Ground-state bootstrap of two planar rotors with ferromagnetic coupling

The angles φⱼ have period 2π, and nⱼ = −i ∂/∂φⱼ has no cut-off. H = 0.5n₁² + n₂² + V, with
  V = −2 cos φ₁ − 2 cos φ₂ − cos 2φ₁ − 0.5 cos(φ₁ − φ₂) + 2 cos 2φ₂.
Bound the ground energy E₀ on both sides.

Bounds, including derived ones, are rounded outwards (lower ones down, upper ones up). Gaps and growth factors come from the printed numbers.

The ground state is invariant under (φ₁, φ₂) → (−φ₁, −φ₂). For an angle θ, write i[H, θ] = 2κm with [θ, m] = i, and V′ = i[m, V]. The stationarity of m sin tθ is the recursion 2κt⟨m cos tθ m⟩ = ⟨V′ sin tθ⟩ − ½κt³⟨cos tθ⟩. For instance, at t = 1:
  θ = 2φ₁: κ = 2, m = 0.5n₁, V′ = sin φ₁ + sin 2φ₁ + 0.25 sin(φ₁ − φ₂)
    ⟨m cos θ m⟩ = (4 + 4⟨cos φ₁⟩ − 8⟨cos 2φ₁⟩ + ⟨cos(φ₁ + φ₂)⟩ − 4⟨cos 3φ₁⟩ − 4⟨cos 4φ₁⟩ − ⟨cos(3φ₁ − φ₂)⟩)/32
  θ = φ₁: κ = 0.5, m = n₁, V′ = 2 sin φ₁ + 2 sin 2φ₁ + 0.5 sin(φ₁ − φ₂)
    ⟨m cos θ m⟩ = 1 + 0.75⟨cos φ₁⟩ + 0.25⟨cos φ₂⟩ − ⟨cos 2φ₁⟩ − ⟨cos 3φ₁⟩ − 0.25⟨cos(2φ₁ − φ₂)⟩
  θ = φ₁ − φ₂: κ = 1.5, m = (n₁ − 2n₂)/3, V′ = (4 sin φ₁ − 8 sin φ₂ + 4 sin 2φ₁ + 3 sin(φ₁ − φ₂) + 16 sin 2φ₂)/6
    ⟨m cos θ m⟩ = (3 + 8⟨cos φ₁⟩ + 4⟨cos φ₂⟩ − 12⟨cos(φ₁ + φ₂)⟩ − 9⟨cos(φ₁ − φ₂)⟩ − 4⟨cos(2φ₁ − φ₂)⟩ − 8⟨cos(φ₁ − 2φ₂)⟩ − 4⟨cos(3φ₁ − φ₂)⟩ − 3⟨cos(2φ₁ − 2φ₂)⟩ + 16⟨cos(φ₁ − 3φ₂)⟩)/36

For a real periodic F, H is the local energy ε = (H exp F)/exp F plus a positive form in the operators ∂ⱼ − ∂ⱼF. Take
  F = 2.2 cos φ₁ + 0.6 cos φ₂ + 0.1 cos(φ₁ − φ₂) − 0.3 cos 2φ₂
  ∂₁F = −2.2 sin φ₁ − 0.1 sin(φ₁ − φ₂)
  ∂₂F = −0.6 sin φ₂ + 0.1 sin(φ₁ − φ₂) + 0.6 sin 2φ₂
  ε = −1.5775 − 0.96 cos φ₁ − 1.15 cos φ₂ + 0.21 cos 2φ₁ + 0.06 cos(φ₁ + φ₂) − 0.35 cos(φ₁ − φ₂) + 0.98 cos 2φ₂ + 0.11 cos(2φ₁ − φ₂) + 0.06 cos(φ₁ − 2φ₂) − 0.36 cos 3φ₂ + 0.0075 cos(2φ₁ − 2φ₂) − 0.06 cos(φ₁ − 3φ₂) + 0.18 cos 4φ₂
A sum of squares proves ε ≥ −3.25, so E₀ ≥ −3.25.

At level L, an operator O combines products of up to L of V's exponentials, and of up to L − 1 with one nⱼ. Every state has ⟨O†O⟩ ≥ 0, and the ground state is stationary and has ⟨O†[H, O]⟩ ≥ 0 too. The least and greatest ⟨H⟩ that they allow bound E₀, by exactly checked semidefinite duals. The gap is from the lower bound to the best trial energy, relative to the zero-point energy, E₀ − min V ≈ 2.40.

L | operators | lower, from ⟨O†O⟩ alone | lower | upper | gap | seconds
1 | 13 | −3.13 | −3.076 | none | 0.029 | 0.08
2 | 59 | −3.0146 | −3.00770 | −2.58 | 3.3×10⁻⁴ | 2

Trial states give E₀ ≤ −2.997 (a product state) and E₀ ≤ −3.00691 (all |nⱼ| ≤ 15). With constraints left out at level 2:

restriction | lower | distance from the best trial energy grows by
no exponential multiplies an nⱼ | −3.024 | ×22
⟨O†[H, O]⟩ ≥ 0 only at level 1, stationarity kept | −3.0138 | ×8.7
no product of two exponentials | −3.019 | ×15
no new operator uses φ₁ − φ₂ | −3.0080 | ×1.4
no new operator uses φ₂ | −3.0094 | ×3.2

The constraints bound other means too. The last two columns are uncertified.

mean of | certified at level 2, with ⟨H⟩ ≤ the trial energy | an optimum of ⟨O†O⟩ ≥ 0 at level 1 | product state
cos(φ₁ − φ₂) | [0.4756, 0.4836] | 0.44 | 0.44
cos φ₁ | [0.88514, 0.88587] | 0.89 | 0.89
cos φ₂ | [0.4935, 0.5026] | 0.44 | 0.50
cos 2φ₁ | [0.61977, 0.62022] | 0.61 | 0.62
cos 2φ₂ | [−0.1230, −0.1178] | −0.24 | −0.12
n₁² | [1.0457, 1.0484] | 1.03 | 1.05
n₁n₂ | [−0.0445, −0.0425] | −0.036 | 0 within 10⁻⁴
n₂² | [0.326, 0.345] | 0.33 | 0.33

O = −0.1 sin φ₁ − sin φ₂ + 0.1 sin 2φ₂ has zero mean, ⟨O[H, O]⟩ ≤ 0.394 and ⟨O²⟩ ≥ 0.508, so E₁ − E₀ ≤ 0.776 (diagonalization gives 0.715). The harmonic approximation min V + ½Σω, with min V ≈ −5.409 and ω ≈ 2.48, 3.81, gives −2.264, which is provably too high.